The 5dδ level of FBe¹²⁺ at R = 3 bohr

An electron in ℝ³ has H = −½Δ − 9/r_A − 4/r_B in atomic units, with A and B fixed 3 apart. In ξ = (r_A+r_B)/3 and η = (r_B−r_A)/3, 5dδ has axial angular momentum m = 2, 2 nodes in ξ and no node in η. We enclose the 5dδ eigenvalue E.

Bounds are rounded outwards (lower ones down, upper ones up). Gaps and percentages come from the printed numbers, unless stated otherwise.

At R = 0 the level is the 5d state of charge 13, at −169/50. At large R, 5dδ becomes A's n = 5 parabolic state with n₁ = 2, n₂ = 0, at −81/50.

With E = −(2/9)p², 2r_Ar_B(H−E) splits into
X = −∂(ξ²−1)∂ + 4/(ξ²−1) + p²(ξ²−1) − 39ξ on ξ > 1 and Y = −∂(1−η²)∂ + 4/(1−η²) + p²(1−η²) − 15η on |η| < 1.
Let α be X's third eigenvalue, and β Y's lowest. Both grow with p, and they cancel at the p of 5dδ. So any p and λ with α ≥ λ ≥ −β prove E ≥ −(2/9)p², and the reverse inequalities prove the reverse.

For a lower bound take p = 3.33 and λ = −8.8, and put ν = 39/2p = 650/111 and x = 6.66(ξ−1). Expand in Laguerre functions, f = x e^(−x/2) Σ cₖLₖ⁽²⁾(x), whose squared norms go as the binomials C(k+2,2). X is the diagonal 13.32(k+3/2) − ν(ν−1) − 39, plus D†D with D = x d/dx + x/2 − 539/111, minus 13.32/(x+13.32). D†D is a sum of squares that link neighbouring k. The last term is −1 plus more squares, since f²x/(x+13.32) is the minimum of (f−d)² + xd²/13.32 over a second series d with coefficients dₖ. Dropping the squares that reach k ≥ 4 can only lower X + 8.8. It leaves a diagonal tail ≥ 13.6 and this form, exact in the proof and rounded here:
−39.66c₀² − 79.01c₁² − 78.09c₂² + 3.048c₃² + (3.856c₀ + 3c₁)² + 3(2.856c₁ + 4c₂)² + 6(1.856c₂ + 5c₃)² + (c₀ − d₀)² + 3(c₁ − d₁)² + 6(c₂ − d₂)² + 10(c₃ − d₃)² + 0.2252(d₀ − d₁)² + 0.9009(d₁ − d₂)² + 2.252(d₂ − d₃)².
Gaussian elimination, here and below on the exact form, gives the pivots 1.23 (d₀), −24.6 (c₀), 4.09 (d₁), −39.4 (c₁), 8.97 (d₂), 21.5 (c₂), 11.6 (d₃), 16.1 (c₃). Each negative one counts an eigenvalue under λ, and with 2 negative pivots, α ≥ −8.8.

On series Σ (2l+1)uₗPₗ⁽²⁾(η) of associated Legendre functions, Y − 8.8 has the form Σ C(l+2,4)[(2l+1)(l²+l−23.8)uₗ² + 15(l+3)(uₗ−uₗ₊₁)² + 11.0889(l+3)(l+4)(uₗ−uₗ₊₂)²/(2l+3)]. Dropping the squares that reach l ≥ 8 leaves a tail ≥ 48.2 and this symmetric 6×6 band matrix:
l | diagonal | to l+1 | to l+2 | pivot
2 | 33.52 | −75 | −47.52 | 33.5
3 | 370.7 | −450 | −258.7 | 203
4 | 2406 | −1575 | −846.8 | 814
5 | 10570 | −4200 | −2150 | 3830
6 | 31059 | −9450 | – | 18886
7 | 72458 | – | – | 62108
With no negative pivot, β ≥ 8.8 and E ≥ −(2/9)(3.33)² ≥ −2.465.

For an upper bound keep every square, but set the coefficients with k ≥ 4 or l ≥ 8 to zero, which can only raise α and β. At p = 3.3, λ = −9 and ν = 65/11, X + 9 gives
−40.21c₀² − 81.02c₁² − 82.85c₂² − 6.083c₃² + (3.909c₀ + 3c₁)² + 3(2.909c₁ + 4c₂)² + 6(1.909c₂ + 5c₃)² + 10(0.9091c₃)² + (c₀ − d₀)² + 3(c₁ − d₁)² + 6(c₂ − d₂)² + 10(c₃ − d₃)² + 0.2273(d₀ − d₁)² + 0.9091(d₁ − d₂)² + 2.273(d₂ − d₃)² + 4.545d₃²,
with pivots 1.23 (d₀), −24.7 (c₀), 4.10 (d₁), −40.4 (c₁), 8.99 (d₂), 18.3 (c₂), 16.1 (d₃), −18.0 (c₃), so α < −9. Y − 9 gives Σ C(l+2,4)[(2l+1)(l²+l−24)uₗ² + 15(l+3)(uₗ−uₗ₊₁)² + 10.89(l+3)(l+4)(uₗ−uₗ₊₂)²/(2l+3)], which is about −4068 at (u₂, u₃, u₄, u₅, u₆, u₇) = (100, 37, 11, 3, 1, 0). So β < 9 and E < −2.420.

Keeping N Laguerre and L Legendre terms, and tuning p, gives these bounds on E. The spreads are the distances between the two bounds on α, and on β, at the true p.
N | L | α spread | β spread | lower | upper | gap/(−E) | time
0 | 0 | – | – | −4.55 | none | – | 8 ms
4 | 2 | 0.1 | 15 | −3.32 | −2.32 | 41% | 10 ms
4 | 4 | 0.1 | 2 | −2.56 | −2.43 | 5.3% | 10 ms
4 | 6 | 0.1 | 0.02 | −2.4427 | −2.4358 | 0.28% | 10 ms
5 | 8 | 2×10⁻⁵ | 8×10⁻⁵ | −2.4391483 | −2.4391430 | 0.00022% | 10 ms
6 | 10 | 3×10⁻⁷ | 1×10⁻⁷ | −2.439143762 | −2.439143743 | 7.8×10⁻⁷% | 10 ms
The first row, with no squares, solves 14p + 19.5/p − 380.25/p² = 49. With long cuts but one whole group of squares omitted, the bound is −3.04 without D†D (25% too low), −2.90 without 15(1−η) (19% too low), −2.89 without p²(1−η²) (18% too low) and −2.454 without the differences of the dₖ (0.61% too low).

Uncertified, the eigenfunctions of X and Y for 5dδ have ⟨ξ⟩ = 2.024, ⟨ξ²⟩ = 4.848, ⟨η⟩ = 0.584 and ⟨η²⟩ = 0.396. So ⟨1/r_A⟩ = (2/3)(2.024 + 0.584)/(4.848 − 0.396) = 0.391, ⟨1/r_B⟩ = (2/3)(2.024 − 0.584)/(4.848 − 0.396) = 0.216. Their unrounded values give ⟨−½Δ⟩ = 1.94 and, by the virial theorem, dE/dR = 0.17.

Going through the components of 5d, cuts that reach a gap of 0.01% before rounding give:
level | ξ, η nodes | p | N | L | E
5dσ | 2, 2 | 3.6 | 5 | 10 | [−2.8577, −2.8575]
5dπ | 2, 1 | 3.4 | 5 | 9 | [−2.5772, −2.5771]
5dδ | 2, 0 | 3.3 | 5 | 7 | [−2.4393, −2.4391]
This proves 5dσ < 5dπ < 5dδ.